Model of an ion on its first red and second blue sidebands: fourth level of a sector

A doublet (σz = ±1, σ₊ = σ₋† = |↑⟩⟨↓|) couples to an untruncated oscillator a. In units of a's quantum,
H = a†a + 1.5σz + (aσ₊ + a†σ₋) + 0.25(a†²σ₊ + a²σ₋).
Enclose the fourth-lowest eigenvalue E among the states that H connects to |0,↑⟩ (no quanta).

Bounds are rounded outwards (lower ones down, upper ones up). Gaps come from the printed numbers.

a²σ₋ annihilates |0,↑⟩, and a†σ₋ and a†²σ₊ alternately generate |0,↑⟩, |1,↓⟩, |3,↑⟩, |4,↓⟩, |6,↑⟩, …. In this chain d(n) = ⟨n|H|n⟩ and β(n) = ⟨n−1|H|n⟩², counting sites from 0.
|3j,↑⟩: d(2j) = 3j + 1.5, β(2j) = 0.0625(3j)(3j−1).
|3j+1,↓⟩: d(2j+1) = (3j+1) − 1.5 = 3j − 0.5, β(2j+1) = 3j+1.
Thus d = 1.5, −0.5, 4.5, 2.5, 7.5, 5.5, 10.5, 8.5, … and β = 0, 1, 0.375, 4, 1.875, 7, 4.5, 10, ….

For any weight q > 0, a link can lower the energy by at most qψ(n)² + (β/q)ψ(n−1)², by a completed square. So H ≥ diag R, with R(n) = d(n) − q(n) − β(n+1)/q(n+1) and q(0) = 0. For the tail, q(2j) = 0.25(3j) and q(2j+1) = 0.25(3j+1) give
R(2j) = 3j + 1.5 − 0.25(3j) − 4 = 2.25j − 2.5,
R(2j+1) = 3j − 0.5 − 0.25(3j+1) − 0.25(3j+2) = 1.5j − 1.25.
Beyond site 11, R(n) ≥ R(13) = 7.75 ≥ x = 3.17, so there the pivots of H − x, eliminated inwards by p(n) = d(n) − x − β(n+1)/p(n+1), are at least q(n). From q(12) = 4.5, rounding down:
p(11): 11.33 − 19.125/4.5 → 7.08
p(10): 13.33 − 16/7.08 → 11.07
p(9): 8.33 − 13.125/11.07 → 7.144
p(8): 10.33 − 13/7.144 → 8.51
p(7): 5.33 − 8.25/8.51 → 4.36
p(6): 7.33 − 10/4.36 → 5.036
p(5): 2.33 − 4.5/5.036 → 1.436
p(4): 4.33 − 7/1.436 → −0.545
p(3): −0.67 + 1.875/0.545 → 2.77
p(2): 1.33 − 4/2.77 → −0.115
p(1): −3.67 + 0.375/0.115 → −0.41
p(0): −1.67 + 1/0.41 → 0.769
With three negative pivots, Sylvester's law of inertia allows at most three levels below x, so E ≥ 3.17.

Cutting the chain after site 11 can only raise each level (Ritz). At x = 3.172, rounding up:
p(11): 11.328 → 11.328
p(10): 13.328 − 16/11.328 → 11.916
p(9): 8.328 − 13.125/11.916 → 7.227
p(8): 10.328 − 13/7.227 → 8.53
p(7): 5.328 − 8.25/8.53 → 4.361
p(6): 7.328 − 10/4.361 → 5.035
p(5): 2.328 − 4.5/5.035 → 1.435
p(4): 4.328 − 7/1.435 → −0.55
p(3): −0.672 + 1.875/0.55 → 2.738
p(2): 1.328 − 4/2.738 → −0.132
p(1): −3.672 + 0.375/0.132 → −0.831
p(0): −1.672 + 1/0.831 → −0.468
Four are negative, so E < 3.172.

Likewise, with more digits and enough sites to converge, for levels 1 to 5:
level | uncoupled | lower | upper
1 | −0.5 | −0.9899 | −0.9898
2 | 1.5 | 0.9960 | 0.9961
3 | 2.5 | 1.9142 | 1.9143
4 | 4.5 | 3.1709 | 3.1710
5 | 5.5 | 5.3328 | 5.3329
Levels 2 and 3 stay at least 0.918 apart.

Levels 3 to 5 have the mean spacing D ≈ 1.71. Each row is a separate certificate, whose pivots keep more digits than the worked ones.
last site kept | lower (pivots) | upper (chain cut there) | gap/D | time
3 | 1.75 (tail) | 5.79 | 2.4 | 3 ms
4 | 1.75 (tail) | 5.56 | 2.2 | 3 ms
6 | 2.91 | 3.36 | 0.26 | 4 ms
9 | 3.1646 | 3.1724 | 0.0046 | 4 ms
11 | 3.17081 | 3.17095 | 8.2e-5 | 3 ms
14 | 3.170921283 | 3.170921367 | 4.9e-8 | 3 ms
(tail): set by the least R further out.

The uncertified eigenvector's largest weights are 58% on |7,↓⟩, 17% on |6,↑⟩ and 10% on |9,↑⟩, with ⟨a†a⟩ ≈ 6.93 and ⟨σz⟩ ≈ −0.333.